# Second-order perturbation theory made rigorous with dressed annihilators: one N–H σ bond and one lone pair of the anion N[C-]=O

The anion CH₂NO⁻ (SMILES N[C-]=O). Bond lengths in Å: N–H4 1.03. We keep 4 electrons in 5 localized RHF/cc-pVDZ orbitals, and freeze the other 20. Filled in the mean field: 1 = σ(N–H4), 2 = sp(N). Empty: 3 = σ*(N–H4), 4 = outer sp(N), 5 = outer σ(N–H4). Outer orbitals lie beyond the valence shells. Only the repulsion integrals that round to at least 10 millihartree in size are kept, and the mean field of the others is included in h.

H = Σ h_pq E_pq + ½ Σ (pq|rs) (E_pq E_rs − δ_qr E_ps), where E_pq = a†_p↑ a_q↑ + a†_p↓ a_q↓. It is defined by these rounded integrals, in millihartree, with h_pq = h_qp and (pq|rs) = (qp|rs) = (rs|pq). Any others are zero.
h11 = −2263, h22 = −1870, h33 = −1314, h44 = −733, h55 = −560, h12 = −114, h13 = −285, h14 = −10, h15 = 264, h23 = −37, h24 = 367, h25 = −35, h34 = 28, h35 = 63, h45 = −25
(11|11) = 737, (11|22) = 515, (11|33) = 662, (11|44) = 494, (11|55) = 570, (22|22) = 652, (22|33) = 501, (22|44) = 587, (22|55) = 483, (33|33) = 651, (33|44) = 486, (33|55) = 519, (44|44) = 566, (44|55) = 449, (55|55) = 503
(12|12) = 36, (13|13) = 166, (14|14) = 18, (15|15) = 98, (23|23) = 26, (24|24) = 130, (25|25) = 52, (34|34) = 25, (35|35) = 35, (45|45) = 20
(11|12) = 14, (11|13) = 45, (11|15) = −162, (11|23) = 24, (11|24) = −105, (11|25) = −12, (11|35) = 11, (22|12) = 28, (22|13) = 132, (22|15) = −39, (22|24) = −157, (22|25) = 44, (22|34) = −17, (22|35) = 18, (33|13) = 29, (33|15) = −123, (33|23) = 18, (33|24) = −115, (33|35) = 11, (44|12) = 26, (44|13) = 113, (44|15) = −42, (44|23) = 10, (44|24) = −142, (44|25) = 36, (44|34) = −16, (55|13) = 39, (55|15) = −92, (55|23) = 10, (55|24) = −70, (55|35) = 24
(12|13) = 10, (12|15) = −14, (12|23) = 24, (12|24) = −10, (12|25) = 24, (12|34) = −25, (12|45) = 10, (13|24) = −80, (13|34) = −11, (13|35) = −28, (14|23) = −14, (15|23) = −14, (15|24) = 24, (23|25) = 12, (23|34) = −16, (24|45) = 13, (25|34) = −13, (25|45) = 12

Proved bounds are rounded outwards, and the gaps between them come from the printed numbers. Means, estimates and other approximate numbers below are rounded one at a time, so a list of them can miss its exact total in the last digit, and one that shows as zero may just be small.

The aim is to bound the lowest energy E of 4 electrons from below. The plan, which follows Hastings, is to square operators that annihilate the ground state to first order in the repulsion. Write E12 for E_pq with p = 1 and q = 2, n1 = E11, T12 = E12 + E21, a1 = a_1↑ and |A|² = A†A.

## Normal order about the mean field

The mean-field determinant Φ = |22000⟩ has the energy −4889, which is worked out below. Let i and j run over its filled orbitals and a and b over its empty ones, and count holes and excited electrons by x1 = 2 − n1, x2 = 2 − n2, x3 = n3, x4 = n4 and x5 = n5. Then
H = −4889 + F + V + V† + W,
where V = ½ Σ (ia|jb) E_ai E_bj excites two electrons:
V = 83 E31² − 80 E31E42 + 9 E41² − 14 E41E32 + 49 E51² − 14 E51E32 + 24 E51E42 + 13 E32² + 12 E32E52 + 65 E42² + 26 E52²
W is the rest of the repulsion, written with operators X_pq (p ≤ q) that give zero on Φ: the de-excitations E_ia, the T_ij and T_ab, and δn_p, which is n_p less its value in Φ. It is Σ (pq|rs) X_pq† X_rs, with a factor ½ on each term in which neither X is a de-excitation. That leaves a one-electron operator F. It is the Fock operator, measured from Φ,
532 x1 + 224 x2 + 820 x3 + 1281 x4 + 1396 x5 − 72 T12 + T23 − T25 − 6 T34 + 109 T35 − 25 T45
less the self-repulsion that W gives to a single hole or excited electron, which is ½ Σ_k (ik|kj) or ½ Σ_c (ac|cb), summed over the orbitals on its own side:
F = 145.5 x1 − 120 x2 + 464.5 x3 + 975.5 x4 + 1117 x5 − 51 T12 + T23 − T25 + 2 T34 + 91.5 T35 − 25 T45

## A trial state

H is small enough to diagonalize numerically, so we use the ground state and its energy to choose a short trial state, allowing up to seven configurations and 26 determinants in all. For an upper bound, mix these configurations, where |↑↓↑↓0⟩ means a†_1↑ a†_2↓ a†_3↑ a†_4↓ acting on the vacuum, and so on:
φ1 = |22000⟩
φ2 = |02200⟩
φ3 = |↑↑↓↓0⟩ + |↑↓↑↓0⟩ − 2|↑↓↓↑0⟩ − 2|↓↑↑↓0⟩ + |↓↑↓↑0⟩ + |↓↓↑↑0⟩
φ4 = |20020⟩
φ5 = |02002⟩
φ6 = |20002⟩
φ7 = |↑↑0↓↓⟩ − |↑↓0↑↓⟩ − |↓↑0↓↑⟩ + |↓↓0↑↑⟩
The determinant |22000⟩ has the energy −2·2263 − 2·1870 + 737 + 652 + 4·515 − 2·36 = −4889. By the Slater–Condon rules, the lower triangle of ⟨φi|H + 4889|φj⟩ is
φ1: 0
φ2: 166, 1776
φ3: 480, 330, 25062
φ4: 130, 0, 330, 2140
φ5: 98, 35, 0, 0, 3012
φ6: 52, 0, 0, 20, 36, 2567
φ7: 96, 0, −480, 76, 76, −20, 10904
Take ψ = 500 φ1 − 44 φ2 − 9 φ3 − 28 φ4 − 15 φ5 − 10 φ6 − 4 φ7. Then ⟨ψ|H + 4889|ψ⟩ = −8897154 and ⟨ψ|ψ⟩ = 254081, so E ≤ −4889 − 8897154/254081 ≤ −4924.0.

For comparison, second-order perturbation theory lowers the energy by Σ (ia|jb)(2 (ia|jb) − (ib|ja))/(ε_a + ε_b − ε_i − ε_j). With the diagonal of the Fock matrix as ε, and one term for each set of orbitals, that is 27556/2704 + 21904/2857 + 784/2972 + 324/3626 + 2304/3433 + 9604/3856 + 676/2088 + 288/2664 + 16900/3010 + 2704/3240 ≈ 28.3. It is an estimate, and not a bound in either direction.

## Dropping the rest of the repulsion

W gives zero on Φ, so dropping it costs nothing at first order. But it has to be nonnegative, and the factor ½, or the rounding of the integrals, can spoil that. Here T12² has the coefficient 18, |E23|² has 26 and each of their cross terms 24, whose square is more than the product. Add a little of some |X|², and pay for that out of F, using |E_ia|² ≤ x_i + x_a, δn_p² ≤ 2 x_p, and T_pq² ≤ 2 x_p + 2 x_q for two filled or two empty orbitals. Where W has some to spare, it can give to F instead, because an integer q has q² ≥ ±q. We tune these amounts numerically for the best bound, together with the weights of the squares in the next section.

Since the δn add up to zero, δn5 can be eliminated, and an exact Cholesky factorization of the coefficients then shows that
W + 30 δn2² + 17 δn4² + 13 δn5² + 10 T12² + 5|E13|² + 9|E14|² + 109|E15|² + 21|E23|² + 25|E25|² + 5 T35² + 23 T45² − 4 δn1² ≥ 0.
The terms after W are at most 139 x1 + 126 x2 + 36 x3 + 89 x4 + 216 x5, which comes out of F.

## Dressing the annihilators

To first order the ground state is (1 − ½ Σ t_iajb E_ai E_bj) Φ, for some amplitudes t. To that order it is annihilated by a_a + θ_a and by a_i† + θ_i, where
θ_a = Σ t_iajb a_i E_bj (summed over i, j, b) and θ_i = −Σ t_iajb a_a† E_bj (summed over a, j, b).
Square each of these with a weight w_p, and add its partner w_p |θ_p†|², and the same for spin down. The squares contain w_p x_p, which comes out of F. Their cross terms add up to exactly V + V† if
t_iajb = (ia|jb)/(w_i + w_a + w_j + w_b).
What remains is the anticommutator w_p (θ†θ + θθ†), in which the partner has cancelled the terms with six fermion operators. To bound it, expand θ = Σ c_m m, where each m is a different product of three operators that create holes or excited electrons. Each m†m + mm† is at most 1. If m and m′ have no factor in common, m† anticommutes with m′. If they share one or two factors, their cross terms are at most ½ |c c′| or |c c′| times the number of holes and excited electrons in the spin orbitals that they don't share.

The constants add up to the second-order formula with w_a in place of ε_a and −w_i in place of ε_i, so the weights should be as large as F allows. Its coefficients of x, after paying for W, are (6.5, −246, 428.5, 886.5, 901). There are as many holes as excited electrons, so a chemical potential can move any amount from one side to the other. Only the sums w_i + w_a matter, and the tightest limit is about w2 + w3 ≤ 182.5. It can be worth exceeding a limit, but then the leftover one-electron operator goes negative, and that is paid for below. To avoid that, some must also be kept back for the cross terms, and a term b T_pq between two filled or two empty orbitals needs the amounts kept back from them to have a product of about b² or more. We alternate between tuning and adjusting what is kept back for the cross terms, and stop after three adjustments. Tuning the weights numerically, together with the changes to W, gives
w1 = 232, w2 = 13, w3 = 13, w4 = 488, w5 = 200
The second-order formula then gives 27556/490 + 21904/746 + 784/458 + 324/1440 + 2304/933 + 9604/864 + 676/52 + 288/239 + 16900/1002 + 2704/426 ≈ 138.5.
With Σ for the sum over the two spins, and rounding up,
θ1 = −(166/490) a3†E31 + (80/746) a3†E42 − (18/1440) a4†E41 + (14/746) a4†E32 − (98/864) a5†E51 + (14/458) a5†E32 − (24/933) a5†E42
232 Σ (θ1†θ1 + θ1θ1†) ≤ 70 + 12.7 x1 + 16.9 x2 + 25.6 x3 + 15.9 x4 + 16.1 x5
θ2 = (14/746) a3†E41 + (14/458) a3†E51 − (26/52) a3†E32 − (12/239) a3†E52 + (80/746) a4†E31 − (24/933) a4†E51 − (130/1002) a4†E42 − (12/239) a5†E32 − (52/426) a5†E52
13 Σ (θ2†θ2 + θ2θ2†) ≤ 8.1 + 1.7 x1 + 1.4 x2 + 4.1 x3 + 2.5 x4 + 2.6 x5
θ3 = (166/490) a1E31 − (80/746) a1E42 − (14/746) a2E41 − (14/458) a2E51 + (26/52) a2E32 + (12/239) a2E52
13 Σ (θ3†θ3 + θ3θ3†) ≤ 10.2 + 4 x1 + 4 x2 + 1.9 x3 + 1.5 x4 + 0.9 x5
θ4 = (18/1440) a1E41 − (14/746) a1E32 − (80/746) a2E31 + (24/933) a2E51 + (130/1002) a2E42
488 Σ (θ4†θ4 + θ4θ4†) ≤ 37.1 + 18.5 x1 + 12.1 x2 + 16.7 x3 + 9.3 x4 + 6 x5
θ5 = (98/864) a1E51 − (14/458) a1E32 + (24/933) a1E42 + (12/239) a2E32 + (52/426) a2E52
200 Σ (θ5†θ5 + θ5θ5†) ≤ 13.4 + 6.2 x1 + 6.8 x2 + 3.9 x3 + 2.1 x4 + 3.9 x5

Subtracting all this leaves the one-electron operator
−268.6 x1 − 300.2 x2 + 363.3 x3 + 367.2 x4 + 671.5 x5 − 51 T12 + T23 − T25 + 2 T34 + 91.5 T35 − 25 T45
It is zero in Φ. Filling the lowest eigenvectors of its matrix, with their eigenvalues bounded in exact arithmetic, shows that it is never below −4.9. Hence
E ≥ −4889 − 70 − 8.1 − 10.2 − 37.1 − 13.4 − 4.9 = −5032.7

The lower bound is at most 108.7 below the upper bound. Evaluating each nonnegative part in ψ shows where that slack lies.

| part | slack |
| --- | --- |
| the squares of the dressed operators | 78.5 |
| their partners | 0.9 |
| the bounds on the anticommutators | 3.6 |
| the dropped W, and the bounds on the terms added to it | 17.3 |
| the leftover one-electron operator | 8.3 |
| rounding of the total and of the rows above | 0.1 |

We also tried keeping parts of |E13|², |E15|², |E23|² and |E24|² back from W and dressing them too, but tuning showed that little or nothing is worth keeping, so we stay with the simpler proof. For such a try we roughly estimate each de-excitation's gain, and take up to four, in the order of their orbitals, from those whose estimates are over 8% of the largest.

## Result

So −5032.7 ≤ E ≤ −4924.0 is proved for this Hamiltonian. The window is 108.7 millihartree wide, against the 35 by which the upper bound lies below the mean-field determinant. Diagonalizing in floating point gives E ≈ −4925.7, which isn't part of the proof.

# The same method for one C–H σ bond and two lone pairs of the molecule N=CF

The molecule CH₂FN (SMILES N=CF). Bond lengths in Å: C–H5 1.08. We keep 6 electrons in 6 localized RHF/6-31G orbitals, and freeze the other 18. Filled in the mean field: 1 = σ(C–H5), 2 = p(F), 3 = sp(N). Empty: 4 = σ*(C–H5), 5 = outer sp(N), 6 = outer p(F). Outer orbitals lie beyond the valence shells. Only the repulsion integrals that round to at least 20 millihartree in size are kept, and the mean field of the others is included in h.

H = Σ h_pq E_pq + ½ Σ (pq|rs) (E_pq E_rs − δ_qr E_ps), where E_pq = a†_p↑ a_q↑ + a†_p↓ a_q↓. It is defined by these rounded integrals, in units of 10 millihartree, with h_pq = h_qp and (pq|rs) = (qp|rs) = (rs|pq). Any others are zero.
h11 = −266, h22 = −259, h33 = −227, h44 = −171, h55 = −100, h66 = −83, h12 = −6, h13 = −3, h14 = −19, h15 = 2, h16 = 3, h23 = −2, h24 = 2, h25 = 8, h26 = 22, h35 = 24, h36 = −5, h45 = −2, h46 = −1, h56 = 4
(11|11) = 71, (11|22) = 30, (11|33) = 28, (11|44) = 65, (11|55) = 27, (11|66) = 29, (22|22) = 89, (22|33) = 21, (22|44) = 30, (22|55) = 25, (22|66) = 67, (33|33) = 74, (33|44) = 28, (33|55) = 57, (33|66) = 26, (44|44) = 65, (44|55) = 26, (44|66) = 29, (55|55) = 49, (55|66) = 27, (66|66) = 55
(14|14) = 16, (25|25) = 2, (26|26) = 15, (35|35) = 12, (36|36) = 2, (56|56) = 8
(11|14) = 2, (11|15) = −2, (11|16) = −3, (11|24) = 2, (11|34) = 2, (11|35) = −2, (11|46) = −3, (22|14) = 5, (22|24) = −5, (22|25) = −8, (22|26) = −22, (22|35) = −2, (22|45) = 2, (22|46) = 3, (22|56) = 17, (33|14) = 4, (33|34) = −4, (33|35) = −16, (33|36) = 5, (33|56) = −13, (44|15) = −2, (44|16) = −2, (44|24) = 2, (44|34) = 2, (44|35) = −2, (44|46) = −2, (55|14) = 3, (55|26) = −2, (55|34) = −3, (55|35) = −10, (55|36) = 3, (55|56) = −9, (66|14) = 4, (66|24) = −3, (66|25) = −5, (66|26) = −14, (66|35) = −3, (66|36) = 2, (66|46) = 2, (66|56) = 11
(24|26) = 2, (25|26) = 5, (25|56) = −2, (26|46) = −2, (26|56) = −5, (35|36) = −4, (35|56) = 3

The aim is to bound the lowest energy E of 6 electrons from below.

## Normal order about the mean field

The mean-field determinant Φ = |222000⟩ has the energy −954, which is worked out below. Let i and j run over its filled orbitals and a and b over its empty ones, and count holes and excited electrons by x1 = 2 − n1, x2 = 2 − n2, x3 = 2 − n3, x4 = n4, x5 = n5 and x6 = n6. Then
H = −954 + F + V + V† + W,
where V = ½ Σ (ia|jb) E_ai E_bj excites two electrons:
V = 8 E41² + 2 E42E62 + E52² + 5 E52E62 + 7.5 E62² + 6 E53² − 4 E53E63 + E63²
W is the rest of the repulsion, written with operators X_pq (p ≤ q) that give zero on Φ: the de-excitations E_ia, the T_ij and T_ab, and δn_p, which is n_p less its value in Φ. That leaves a one-electron operator F. It is the Fock operator, measured from Φ,
79 x1 + 68 x2 + 55 x3 + 59 x4 + 104 x5 + 144 x6 − 6 T12 − 3 T13 + T14 − 2 T23 + T24 + 2 T45 − 3 T46 + 11 T56
less the self-repulsion that W gives to a single hole or excited electron, which is ½ Σ_k (ik|kj) or ½ Σ_c (ac|cb), summed over the orbitals on its own side:
F = 43.5 x1 + 23.5 x2 + 18 x3 + 26.5 x4 + 75.5 x5 + 112.5 x6 − 6 T12 − 3 T13 + T14 − 2 T23 + T24 + 2 T45 − 3 T46 + 10 T56

## A trial state

H is small enough to diagonalize numerically, so we use the ground state and its energy to choose a short trial state, allowing up to seven configurations and 26 determinants in all. For an upper bound, mix these configurations, where |2200↑↓⟩ means a†_1↑ a†_1↓ a†_2↑ a†_2↓ a†_5↑ a†_6↓ acting on the vacuum, and so on:
φ1 = |222000⟩
φ2 = |022200⟩
φ3 = |202002⟩
φ4 = |220020⟩
φ5 = |2200↑↓⟩ − |2200↓↑⟩
φ6 = |2020↑↓⟩ − |2020↓↑⟩
φ7 = |202↑0↓⟩ − |202↓0↑⟩
The determinant |222000⟩ has the energy −2·266 − 2·259 − 2·227 + 71 + 89 + 74 + 4·30 + 4·28 + 4·21 = −954. By the Slater–Condon rules, the lower triangle of ⟨φi|H + 954|φj⟩ is
φ1: 0
φ2: 16, 184
φ3: 15, 0, 330
φ4: 12, 0, 0, 237
φ5: −8, 0, 0, 48, 630
φ6: 10, 0, −14, 0, 0, 682
φ7: 4, 0, −10, 0, 0, −4, 556
Take ψ = 200 φ1 − 17 φ2 − 9 φ3 − 11 φ4 + 3 φ5 − 3 φ6 − 2 φ7. Then ⟨ψ|H + 954|ψ⟩ = −122117 and ⟨ψ|ψ⟩ = 40535, so E ≤ −954 − 122117/40535 ≤ −957.01.

For comparison, second-order perturbation theory lowers the energy by Σ (ia|jb)(2 (ia|jb) − (ib|ja))/(ε_a + ε_b − ε_i − ε_j). With the diagonal of the Fock matrix as ε, and one term for each set of orbitals, that is 256/276 + 8/339 + 4/344 + 50/384 + 225/424 + 144/318 + 32/358 + 4/398 ≈ 2.18.

## Dropping the rest of the repulsion

W gives zero on Φ, so dropping it costs nothing at first order. But it has to be nonnegative, and the factor ½, or the rounding of the integrals, can spoil that. Here δn2² has the coefficient 44.5, |E24|² has 0 and each of their cross terms −5, whose square is more than the product. Add a little of some |X|², and pay for that out of F, using |E_ia|² ≤ x_i + x_a, δn_p² ≤ 2 x_p, and T_pq² ≤ 2 x_p + 2 x_q for two filled or two empty orbitals. Where W has some to spare, it can give to F instead, because an integer q has q² ≥ ±q.

Since the δn add up to zero, δn6 can be eliminated, and an exact Cholesky factorization of the coefficients then shows that
W + 5.4 δn2² + 1.3 δn3² + 0.3 δn5² + 1.3|E15|² + 1.8|E16|² + 4.5|E24|² + 2.6|E25|² + 2.8|E34|² + 0.3|E35|² + 0.8|E36|² + 0.6 T45² + 1.3 T46² + 2 T56² − 0.9 δn1² − 0.6 δn4² − 0.6 δn6² ≥ 0.
The terms after W are at most 2.2 x1 + 17.9 x2 + 6.5 x3 + 10.5 x4 + 10 x5 + 8.6 x6, which comes out of F.

## Dressing the annihilators

The constants add up to the second-order formula with w_a in place of ε_a and −w_i in place of ε_i, so the weights should be as large as F allows. Its coefficients of x, after paying for W, are (41.3, 5.6, 11.5, 16, 65.5, 103.9). Only the sums w_i + w_a matter, and the tightest limit is about w2 + w4 ≤ 21.6. It can be worth exceeding a limit, but then the leftover one-electron operator goes negative, and that is paid for below. Tuning the weights numerically, together with the changes to W, gives
w1 = 40, w2 = 5.7, w3 = 13, w4 = 5.7, w5 = 47, w6 = 81
The second-order formula then gives 256/91.4 + 8/98.1 + 4/105.4 + 50/139.4 + 225/173.4 + 144/120 + 32/154 + 4/188 ≈ 6.01.
With Σ for the sum over the two spins, and rounding up,
θ1 = −(16/91.4) a4†E41
40 Σ (θ1†θ1 + θ1θ1†) ≤ 2.46
θ2 = −(2/98.1) a4†E62 − (2/105.4) a5†E52 − (5/139.4) a5†E62 − (2/98.1) a6†E42 − (5/139.4) a6†E52 − (15/173.4) a6†E62
5.7 Σ (θ2†θ2 + θ2θ2†) ≤ 0.13 + 0.04 x4 + 0.08 x5 + 0.1 x6
θ3 = −(12/120) a5†E53 + (4/154) a5†E63 + (4/154) a6†E53 − (2/188) a6†E63
13 Σ (θ3†θ3 + θ3θ3†) ≤ 0.3 + 0.1 x5 + 0.1 x6
θ4 = (16/91.4) a1E41 + (2/98.1) a2E62
5.7 Σ (θ4†θ4 + θ4θ4†) ≤ 0.36
θ5 = (2/105.4) a2E52 + (5/139.4) a2E62 + (12/120) a3E53 − (4/154) a3E63
47 Σ (θ5†θ5 + θ5θ5†) ≤ 1.16 + 0.14 x2 + 0.14 x3 + 0.16 x5 + 0.16 x6
θ6 = (2/98.1) a2E42 + (5/139.4) a2E52 + (15/173.4) a2E62 − (4/154) a3E53 + (2/188) a3E63
81 Σ (θ6†θ6 + θ6θ6†) ≤ 1.62 + 0.16 x2 + 0.16 x3 + 0.21 x4 + 0.34 x5 + 0.42 x6

Subtracting all this leaves the one-electron operator
1.3 x1 − 0.4 x2 − 1.8 x3 + 10.05 x4 + 17.82 x5 + 22.12 x6 − 6 T12 − 3 T13 + T14 − 2 T23 + T24 + 2 T45 − 3 T46 + 10 T56
It is zero in Φ. Filling the lowest eigenvectors of its matrix, with their eigenvalues bounded in exact arithmetic, shows that it is never below −0.3. Hence
E ≥ −954 − 2.46 − 0.13 − 0.3 − 0.36 − 1.16 − 1.62 − 0.3 = −960.33

The lower bound is at most 3.32 below the upper bound.

| part | slack |
| --- | --- |
| the squares of the dressed operators | 1.55 |
| their partners | 0.03 |
| the bounds on the anticommutators | 0.04 |
| the dropped W, and the bounds on the terms added to it | 1.02 |
| the leftover one-electron operator | 0.67 |
| rounding of the total and of the rows above | 0.01 |

## Dressing the de-excitations too

The squares would vanish on the ground state, to first order, if their amplitudes were right. But moving the pair from 1 to 4 has t ≈ 0.18, against 0.085 in ψ, because its denominator is too small. The dropped W contains (ia|ia) |E_ia|², which repels the state in which both electrons have moved from i to a. So keep a part k |E_ia|² back from W, and dress it as well. Between the occupations (2, 0) and (0, 2) of i and a, |E_ia|² + t (E_ai² + E_ia²) + 2t² is at least the square 2 (t, 1)ᵀ(t, 1), and elsewhere it is nonnegative. That adds 2k to the denominator D = 2 w_i + 2 w_a of this one amplitude. If all of K = (ia|ia) could be kept, the gain would be K²/D − K²/(D + 2K).

| i → a | K | D | estimated gain |
| --- | --- | --- | --- |
| 1 → 4 | 16 | 91.4 | 0.73 |
| 2 → 5 | 2 | 105.4 | 0.00 |
| 2 → 6 | 15 | 173.4 | 0.19 |
| 3 → 5 | 12 | 120 | 0.20 |
| 3 → 6 | 2 | 188 | 0.00 |

But the more is kept, the more it costs to keep the rest of W nonnegative. In this step we consider only the de-excitations whose estimated gains are over 8% of the largest, and at most the first four of those. Try it for 1 → 4, 2 → 6 and 3 → 5. Tuning everything again keeps little or nothing for 2 → 6 and 3 → 5, so leave those out and tune once more. That gives k = 9.5 for 1 → 4.

Since the δn add up to zero, δn6 can be eliminated, and an exact Cholesky factorization of the coefficients then shows that
W − 9.5|E14|² + 6 δn2² + 1.5 δn3² + 0.2 δn4² + δn5² + 1.5|E15|² + 1.6|E16|² + 5.1|E24|² + 2.4|E25|² + 2.9|E34|² + 0.2|E35|² + 0.7|E36|² + 0.6 T45² + 1.2 T46² + 1.8 T56² − 1.1 δn1² − 0.7 δn6² ≥ 0.
Apart from those kept back, the terms after W are at most 2 x1 + 19.5 x2 + 6.8 x3 + 12 x4 + 10.9 x5 + 7.6 x6, which comes out of F.

The weights from the same tuning are
w1 = 40, w2 = 3.8, w3 = 12, w4 = 3.8, w5 = 47, w6 = 84
for which the second-order formula gives 256/106.6 + 8/95.4 + 4/101.6 + 50/138.6 + 225/175.6 + 144/118 + 32/155 + 4/192 ≈ 5.61.
With the new denominators in the θ,
40 Σ (θ1†θ1 + θ1θ1†) ≤ 1.81
3.8 Σ (θ2†θ2 + θ2θ2†) ≤ 0.09 + 0.03 x4 + 0.06 x5 + 0.07 x6
12 Σ (θ3†θ3 + θ3θ3†) ≤ 0.29 + 0.1 x5 + 0.1 x6
3.8 Σ (θ4†θ4 + θ4θ4†) ≤ 0.18
47 Σ (θ5†θ5 + θ5θ5†) ≤ 1.2 + 0.14 x2 + 0.14 x3 + 0.16 x5 + 0.16 x6
84 Σ (θ6†θ6 + θ6θ6†) ≤ 1.65 + 0.16 x2 + 0.16 x3 + 0.22 x4 + 0.35 x5 + 0.44 x6
9.5 (|E14|² + (16/106.6)(E41² + E14²)) ≥ −0.43

Subtracting all this leaves the one-electron operator
1.5 x1 − 0.1 x2 − 1.1 x3 + 10.45 x4 + 16.93 x5 + 20.13 x6 − 6 T12 − 3 T13 + T14 − 2 T23 + T24 + 2 T45 − 3 T46 + 10 T56
It is zero in Φ. Filling the lowest eigenvectors of its matrix, with their eigenvalues bounded in exact arithmetic, shows that it is never below −0.29. Hence
E ≥ −954 − 1.81 − 0.09 − 0.29 − 0.18 − 1.2 − 1.65 − 0.43 − 0.29 = −959.94

The lower bound is at most 2.93 below the upper bound.

| part | slack |
| --- | --- |
| the squares of the dressed operators | 1.19 |
| their partners | 0.02 |
| the bounds on the anticommutators | 0.05 |
| the dressed E14 | 0.09 |
| the dropped W, and the bounds on the terms added to it | 0.92 |
| the leftover one-electron operator | 0.66 |

## Result

So −959.94 ≤ E ≤ −957.01 is proved for this Hamiltonian. The window is 2.93 wide (about 29 millihartree), against the 3.01 by which the upper bound lies below the mean-field determinant. Diagonalizing in floating point gives E ≈ −957.13, which isn't part of the proof.